Ground state of 25 particles with the Coulomb repulsion 1/r on an open cylinder

25 identical classical particles lie on the cylinder ρ = 1, 0 ≤ z ≤ 1 (ρ is the distance from the z axis). Each of the 300 pairs adds v = 1/r, with r the straight-line distance. Enclose the lowest energy E₀ over all configurations.

Bounds are rounded outwards (lower ones down, upper ones up). Gaps come from the printed bounds.

The tangent in r² at r = 1.61 gives v ≥ 0.93167 − 0.11981r² (rounded outwards). All points lie in a ball of squared radius 1.25, so Σ_pairs r² ≤ 781.25, and E₀ ≥ 185.8. A regular 25-gon at ρ = 1 has the distances 0.251, 0.497, 0.736, 0.964, 1.176, 1.369, 1.541, 1.689, 1.81, 1.902, 1.965, 1.996. Unrounded, they give v = 3.99, 2.01, 1.36, 1.04, 0.851, 0.730, 0.649, 0.592, 0.553, 0.526, 0.509, 0.501, so E₀ ≤ 333.

The best of 600 numerical descents (point group C1), with its particles grouped by place on the meridian, and with distances and energies from the unrounded positions:
particles | ρ | z | azimuths φ (°) | nearest r | Σv within
13 | 1 | 0 | 0 28 55 83 111 138 166 194 222 249 277 305 332 | 0.479 | 72.3473
12 | 1 | 1 | 13 43 73 103 133 163 193 223 253 283 313 343 | 0.518 | 59.8074
Pairs between rows add 100.2515. The total, verified and rounded up, gives E₀ ≤ 232.4062.

Let K(x, x′) = Σ_m K_m(s, s′) cos m(φ − φ′), s being the place on the meridian. If each K_m is a positive semidefinite form in a few functions of s, then Σ_ij K, with i = j included, is a sum of squares. Subtracting it and sharing the one-body terms among the pairs gives E₀ ≥ 300 min [v − 2K(x, x′) + W(x) + W(x′)] with W = −K(x, x)/24. With functions adapted to the trial configuration above, a semidefinite program picks K at sampled positions, and the minimum is then bounded rigorously on small cells that cover all positions. Its dual, the relaxed optimum, is a pair distribution that no configuration need have. The table gives its (uncertified) particle count and mean z in zones cut midway between the rows above. Gaps are relative to 25a|v′(a)| = 52.2, with a = 0.479 the median nearest distance.
functions for m = 0, 1, … | relaxed optimum | lower bound | gap | seconds
3 2 2 1 1 | 12.38 at ≈0, 12.62 at 1 | 213.3 | 37% | 4.6
4 3 3 2 2 2 | 12.51 at ≈0, 12.49 at 1 | 227.30 | 9.8% | 8.0
5 4 4 4 3 3 3 2 2 1 | 12.5 at ≈0, 12.5 at 1 | 231.642 | 1.5% | 8.8
7 6 6 5 5 5 5 4 4 4 3 3 2 1 | 12.5 at ≈0, 12.5 at 1 | 232.233 | 0.33% | 10
9 8 8 7 7 7 7 7 6 6 6 6 5 5 4 4 3 2 1 | 12.5 at ≈0, 12.5 at 1 | 232.2400 | 0.32% | 7.5

A harmonic costs nothing on a thin ring where its own sum vanishes. On the trial's largest row, the unrounded angles give Σ_ij cos m(φ − φ′) = 6×10⁻⁸, 0, 0, 0, 0, 0, 0, 0, 0, 0, 0, 8×10⁻⁶, 169, 1×10⁻⁵ for m = 1 to 14. Of the best kernel's gap of 0.1662 (with shares from unrounded values), 78% is the trial's Σ_ij K, led by m = 0 (78%). Passing from sampled positions to whole cells loses 5%, and the rest is pairs above the minimum.

The number n of particles with z < 0.5 is 13 in the trial and 12.5 in the best kernel's relaxed optimum. Once n is fixed, pairs with two, one or no particles there can have separate minima. For n = 13 a new kernel gives 78 × 0.8000992 + 156 × 0.7753226 + 66 × 0.7430574 ≥ 232.3998. One more kernel is made for n = 0 to 12 together and one for n = 14 to 25 together (27 s in all), and each n takes the best bound from any kernel, the earlier ones included:
n | E, at least
0 to 10 | 233.7378
11 | 233.0748
12 | 232.3999
13 | 232.3998
14 | 233.2320
15 | 234.2147
16 to 25 | 235.2034
Bounds above 232.4062 rule out all but n = 12 and 13 for a ground state. In all, 232.3998 ≤ E₀ ≤ 232.4062, a gap of 0.012% against the tangent's 89%.